Casimir bounds for Fe₅ as a sulfide-bridged cubane with a dangling site

All 5 sites are Fe²⁺ (s = 2). H = Σ J Sᵢ·Sⱼ over 7 bonds (model values, cm⁻¹):
J = 150 on 1–2, 1–3, 1–4, 2–3, 2–4, 3–4, 4–5
Bound E₀, the lowest of its 3125 energies, by splitting H into solvable pieces.

Bounds are rounded outwards (lower ones down, upper ones up). Gaps come from the printed bounds.

If H is a sum of pieces, E₀ is at least the sum of their lowest eigenvalues. S(A) sums the spins on the sites A, so S(A)² = Σ s(s+1) + 2Σ Sᵢ·Sⱼ. Two such spins of sizes a and b, coupled to c (written a ⊗ b → c), have S(A)·S(B) = [c(c+1) − a(a+1) − b(b+1)]/2. Images are under the 6 symmetries generated by (2 3) and (1 2).

Minimizing each bond, E₀ ≥ −7×150×2×(2 + 1) = −6300. That would need S₄·S(1,2,3,5) = −4×6 = −24, below its minimum −18.

A star is a site with some of its neighbours. A linear program shares the couplings among stars:
  150 S₄·S(1,2,3,5) ≥ −150×2×(8 + 1) = −2700
  75 S₁·S(2,3) ≥ −75×2×(4 + 1) = −750; likewise S₂·S(1,3) and S₃·S(1,2)
Pairs in several pieces get their full J: 2×75 = 150 on 1–2 (and pairs equivalent by symmetry). So E₀ ≥ −2700 − 3×750 = −4950. No weights do better: ⟨Sᵢ·Sⱼ⟩ = −5 on 1–2, 1–3, 2–3; −4 on 1–4, 2–4, 3–4; −6 on 4–5 obeys all such inequalities at this energy. But it makes S(1,2,3,4)² = 24 + 2×(−3×5 − 3×4) = −30, below its minimum 0.

Adding triangles and tetrahedra:
  75 S(1,2,3,4)² ≥ 0
  150 S₄·S₅ ≥ −150×2×(2 + 1) = −900
Subtract the squares' s(s+1) terms, 300×6 = 1800. So E₀ ≥ −900 − 1800 = −2700. Bicliques such as S(1,2)·S(3,4) gain nothing.

S(A)², S(B)² and S(A)·S(B) commute, so mixed pieces are solvable too, bonded or not:
  150 S₄·S(1,2,3,5) + 37.5 S(1,2,3,5)² is least at 2 ⊗ 4 → 2: 150×(−10) + 37.5×20 = −750
  −75 S₅·S(1,2,3) + 37.5 S(1,2,3)² is least at 2 ⊗ 2 → 4: −75×4 + 37.5×6 = −75
Pairs in several pieces get their full J: 2×75 = 150 on 1–2; 75 − 75 = 0 on 1–5. Subtract the squares' s(s+1) terms, 262.5×6 = 1575. So E₀ ≥ −750 − 75 − 1575 = −2400.

Any state's mean energy bounds E₀ from above. A collinear state with 2, 4 down frustrates 1–3, 2–4 and gives −5×600 + 2×600 = −1800. In a coupled state Sᵢ acts as gᵢS(A) (projection theorem), with g = 1 at first. Joining A to B adds the energy K times the product S(A)·S(B), where K = Σ J gᵢgⱼ over the bonds between them:
  Align S(1,5) to 4: g = 1/2.
  S₂ with S₃, 2 ⊗ 2 → 0: product (0 − 6 − 6)/2 = −6, K = 150, energy −900.
  S(1,5) with S₄, 4 ⊗ 2 → 2: product (6 − 20 − 6)/2 = −10, K = 2×150×(1/2) = 150, energy −1500.
So E₀ ≤ −900 − 1500 = −2400, with S = 2 carried by S(1,4,5).

method | certified E₀ | relative gap to −2400.0
7 bonds | ≥ −6300.0 | 163%
+ 23 stars | ≥ −4950.0 | 106%
+ 5 triangles and tetrahedra | ≥ −2700.0 | 13%
+ 3 bicliques | ≥ −2700.0 | 13%
2 pieces as above | ≥ −2400.0 | 0
SDP, ⟨O†O⟩ ≥ 0 for O linear in the spins (4 moments, <0.1 s) | ≥ −2700.1 | 13%
SDP, O quadratic (20 moments, <0.1 s) | ≥ −2418.8 | 0.78%
collinear | ≤ −1800.0 | 25%
coupled | ≤ −2400.0 | 0

The bounds meet: E₀ = −2400 cm⁻¹ exactly, and the coupled state minimizes every piece of the last split at once.